Barta's bound for the Heisenberg model on a 15-site fragment of the honeycomb lattice

For 15 spins 1/2, H = Σ Sᵢ·Sⱼ over 15 bonds: 1–2, 2–4, 3–4, 3–7, 4–8, 5–6, 5–9, 7–10, 8–9, 8–11, 9–12, 10–11, 11–14, 12–13, 14–15. Bound the lowest energy E with total Sᶻ = 1/2, and the step from E to the lowest energy with Sᶻ = 3/2.

Bounds are rounded outwards (lower ones down, upper ones up) unless marked “about”. Errors and the step's range come from the printed bounds.

Rotating the sublattice {2,3,5,8,10,12,14} by π about z (Marshall) makes every exchange element −1/2, so E ≥ min Hψ/ψ for any ψ > 0 on the 6435 configurations with 7 spins down. By Lieb–Mattis the ground state has spin (8 − 7)/2 = 1/2, so E is its energy. If a counts antiparallel bonds, ψ = 1 has Hψ/ψ = 3.75 − a. As a is at most 15 and averages 15×2×7×8/(15×14) = 8, −11.25 ≤ E ≤ −4.250.

Take ψ = tᵃ with t = 1.34. Exchanging an antiparallel bond's spins adds −½t^(the change in a) to the diagonal energy. The worst configuration at each a:
a | configurations | down spins of the worst | Hψ/ψ
15 | 1 | {2,3,5,8,10,12,14} | −3.75 − ½(4t⁻¹ + 2t⁻² + 6t⁻³ + 3t⁻⁴) ≥ −7.512
14 | 9 | {1,4,5,7,11,12,15} | −3.25 − ½(6t⁻¹ + 4t⁻² + 4t⁻³) ≥ −7.434
13 | 36 | {1,4,5,7,11,12,14} | −2.75 − ½(t + 1 + 6t⁻¹ + 3t⁻² + 2t⁻³) ≥ −7.410
12 | 141 | {2,4,5,7,11,12,14} | −2.25 − ½(2t + 2 + 6t⁻¹ + 2t⁻²) ≥ −7.386
11 | 408 | {2,3,5,9,10,12,14} | −1.75 − ½(t⁴ + 2t + 6t⁻¹ + 2t⁻²) ≥ −7.498
10 | 784 | {1,3,5,9,10,12,14} | −1.25 − ½(t⁴ + 4t + 3t⁻¹ + 2t⁻²) ≥ −7.219
9 | 1164 | {2,3,5,7,9,12,14} | −0.75 − ½(t⁴ + t² + 4t + 3t⁻¹) ≥ −7.060
8 | 1329 | {1,3,5,7,9,12,14} | −0.25 − ½(t⁴ + t³ + t² + 4t + t⁻¹) ≥ −7.017
7 | 1149 | {2,4,6,8,10,11,13} | 0.25 − ½(t⁴ + 2t³ + t² + 3t) ≥ −6.676
6 | 833 | {1,5,7…11} | 0.75 − ½(t⁴ + 2t³ + t² + 2t) ≥ −5.506
5 | 412 | {1,2,4,6,8,10,11} | 1.25 − ½(t⁴ + 2t³ + t² + t) ≥ −4.336
4 | 137 | {3…9} | 1.75 − ½(t⁴ + 2t³ + t²) ≥ −3.166
3 | 30 | {1,2,4,5,6,8,9} | 2.25 − ½(t⁴ + 2t³) ≥ −1.769
2 | 2 | {1,2,5,6,9,12,13} | 2.75 − ½(t⁴ + t³) ≥ −0.066
So E ≥ −7.512. Raising t worsens the row a = 11, and lowering it a = 15. Numerically, those values of a hold 21% and 6.6% of the true state's weight.

For comparison, H is the sum of the stars of 2 and 3 bonds around {2,3,5,8,10,12,14}, with the minima −(2 + 2)/4 and −(3 + 2)/4, so E ≥ −6×1 − 1.25 = −7.25.

The eigenvector certifies −6.61326 ≤ E ≤ −6.61325. Barta's and Rayleigh's bounds, each optimized, with parameters counted after symmetry and errors relative to that upper end:
  tᵃ (1 parameter): −7.503 (13%) and −6.102 (7.7%)
  a factor per bond and site (16 parameters): −7.014 (6.1%) and −6.444 (2.6%)
  + pairs at distance 2 (27 parameters, 0.2 s): −6.938 (4.9%) and −6.555 (0.88%)
  + all pairs (48 parameters, 0.9 s): −6.791 (2.7%) and −6.601 (0.19%)
Rayleigh's best t is about 1.676, and at its unrounded value Barta's bound is about −12.3.

With 6 spins down, such functions give [−6.216, −6.007]. So by them alone the step lies between −6.216 + 6.601 = 0.385 and −6.007 + 6.791 = 0.784. That sector's eigenvector certifies [−6.01912, −6.01911], and the two eigenvectors narrow the difference to [0.59413, 0.59415].